A sum of squares for a Heisenberg magnet on a Möbius ladder of four rungs

Site i has spin sᵢ and spin vector Sᵢ (ħ = 1). Enclose the lowest eigenvalue E₀ of
  H = 3S₁·S₂ + S₁·S₅ + 3S₁·S₈ + 3S₂·S₃ + S₂·S₆ + 3S₃·S₄ + S₃·S₇ + 3S₄·S₅ + S₄·S₈ + 2S₅·S₆ + 2S₆·S₇ + 2S₇·S₈, with all spins 1/2

Bounds are rounded outwards (lower ones down, upper ones up). Percentages come from the rounded numbers as printed.

The aim is to write the energy as a constant plus squares A†A, whose means cannot be negative. Write [i j] for 4Sᵢ·Sⱼ. For spins ½, [i j]² = 3 − 2[i j] and [i j][j k] + [j k][i j] = 2[i k]. H is unchanged by the site permutation (1 4)(2 3)(5 8)(6 7). Average the ground state over the group that this generates, and write ≃ between operators that then have equal means. Let K = 4H ≃ 6[1 2] + 2[1 5] + 6[1 8] + 3[2 3] + 2[2 6] + 4[5 6] + 2[6 7], and take
  A₁ = 8 + 4[1 2] + 12[1 3] − 2[1 8] + 7[2 3] + 5[3 8]
    A₁² = 778 + 200[1 2] − 60[1 3] + 80[1 8] + 110[2 3] − 18[3 8] + 54[2 8] + 40[1 2][3 8] − 28[1 8][2 3] ≃ 778 + 200[1 2] − 60[1 3] + 80[1 8] + 110[2 3] − 18[2 5] + 54[2 8] + 40[1 2][3 8] − 28[1 8][2 3]
  A₂ = 9 + 2[1 2] + 2[1 8] + [2 3] − [3 8]
    A₂² = 111 + 28[1 2] + 28[1 8] + 16[2 3] − 20[3 8] + 6[2 8] − 4[1 2][3 8] + 4[1 8][2 3] ≃ 111 + 28[1 2] + 28[1 8] + 16[2 3] − 20[2 5] + 6[2 8] − 4[1 2][3 8] + 4[1 8][2 3]
  A₃ = 4 + [1 5] + [2 5] + [4 5] + [5 6]
    A₃² = 28 + 6[1 5] + 6[2 5] + 6[4 5] + 6[5 6] + 2[1 2] + 2[1 4] + 2[1 6] + 2[2 4] + 2[2 6] + 2[4 6] ≃ 28 + 6[1 5] + 6[2 5] + 6[1 8] + 6[5 6] + 2[1 2] + 2[1 4] + 2[1 6] + 2[1 3] + 2[2 6] + 2[1 7]
  A₄ = 7 + [2 6] + 2[5 6] + 2[6 7]
    A₄² = 76 + 12[2 6] + 20[5 6] + 20[6 7] + 4[2 5] + 4[2 7] + 8[5 7]
Let W = A₁² + 10A₂² + 30A₃² + 9A₄², and compare it with the energy term by term:
operator | coefficient in W | in 90K
[1 2] | 200 + 10·28 + 30·2 = 540 | 540
[1 5] | 30·6 = 180 | 180
[1 8] | 80 + 10·28 + 30·6 = 540 | 540
[2 3] | 110 + 10·16 = 270 | 270
[2 6] | 30·2 + 9·12 = 168 | 180
[5 6] | 30·6 + 9·20 = 360 | 360
[6 7] | 9·20 = 180 | 180
[1 3] | −60 + 30·2 = 0 | 0
[2 5] | −18 + 10·(−20) + 30·6 + 9·4 = −2 | 0
[2 8] | 54 + 10·6 = 114 | 0
[1 2][3 8] | 40 + 10·(−4) = 0 | 0
[1 8][2 3] | −28 + 10·4 = 12 | 0
[1 4] | 30·2 = 60 | 0
[1 6] | 30·2 = 60 | 0
[1 7] | 30·2 = 60 | 0
[2 7] | 9·4 = 36 | 0
[5 7] | 9·8 = 72 | 0
1 | 778 + 10·111 + 30·28 + 9·76 = 3412 | 0
So 90K ≃ W − 3412 + 12[2 6] + 2[2 5] − 114[2 8] − 12[1 8][2 3] − 60[1 4] − 60[1 6] − 60[1 7] − 36[2 7] − 72[5 7]. As ⟨W⟩ ≥ 0 and each bracket is −3 or 1, 4E₀ ≥ (−3412 − 36 − 6 − 114 − 108 − 60 − 60 − 60 − 36 − 72)/90 = −1982/45 ≥ −44.0445.

For an upper bound, take −a + 3b − c − d, where a = (1,2)(3,4)(5,6)(7,8), b = (1,8)(2,3)(4,5)(6,7), c = (1,2)(3,8)(4,5)(6,7), d = (1,8)(2,5)(3,4)(6,7) are products of singlets (↑↓ − ↓↑)/√2. Between two of them, Sᵢ·Sⱼ is −3/4 or 3/4 times the overlap if their bonds link i to j in an odd or even number of steps, and otherwise 0. So
  ⟨a|H|a⟩ = (3/4)(−3 − 3 − 2 − 2) = −15/2
  ⟨a|b⟩ = −1/8, ⟨a|H|b⟩ = (−3/32)(−3 + 1 − 3 − 3 + 1 − 3 + 1 − 3 + 1 − 2 − 2 − 2) = 51/32
  ⟨a|c⟩ = 1/4, ⟨a|H|c⟩ = (3/16)(−3 − 3 + 1 − 3 + 1 − 2 − 2 − 2) = −39/16
  ⟨a|d⟩ = 1/4, ⟨a|H|d⟩ = (3/16)(−3 + 1 − 3 + 1 − 3 − 2 − 2 − 2) = −39/16
  ⟨b|H|b⟩ = (3/4)(−3 − 3 − 3 − 2) = −33/4
  ⟨b|c⟩ = −1/2, ⟨b|H|c⟩ = (−3/8)(−3 − 3 − 3 − 3 − 2) = 21/4
  ⟨b|d⟩ = −1/2, ⟨b|H|d⟩ = (−3/8)(−3 − 3 − 3 − 3 − 2) = 21/4
  ⟨c|H|c⟩ = (3/4)(−3 − 3 − 2) = −6
  ⟨c|d⟩ = 1/4, ⟨c|H|d⟩ = (3/16)(−3 + 1 − 3 − 3 − 3 − 3 + 1 − 2) = −45/16
  ⟨d|H|d⟩ = (3/4)(−3 − 3 − 2) = −6
and ⟨H⟩ = [−15/2 − 6·(51/32) + 2·(−39/16) + 2·(−39/16) + 9·(−33/4) − 6·(21/4) − 6·(21/4) − 6 + 2·(−45/16) − 6]/[1 − 6·(−1/8) + 2·(1/4) + 2·(1/4) + 9 − 6·(−1/2) − 6·(−1/2) + 1 + 2·(1/4) + 1] = −323/36 ≤ −8.9722.

Hence −11.0112 ≤ E₀ ≤ −8.9722, a gap of 23% of the trial energy's depth below the spectrum's mean (at 0). Numerically (uncertified) E₀ ≈ −9.2035, so the lower bound has 89% of the slack.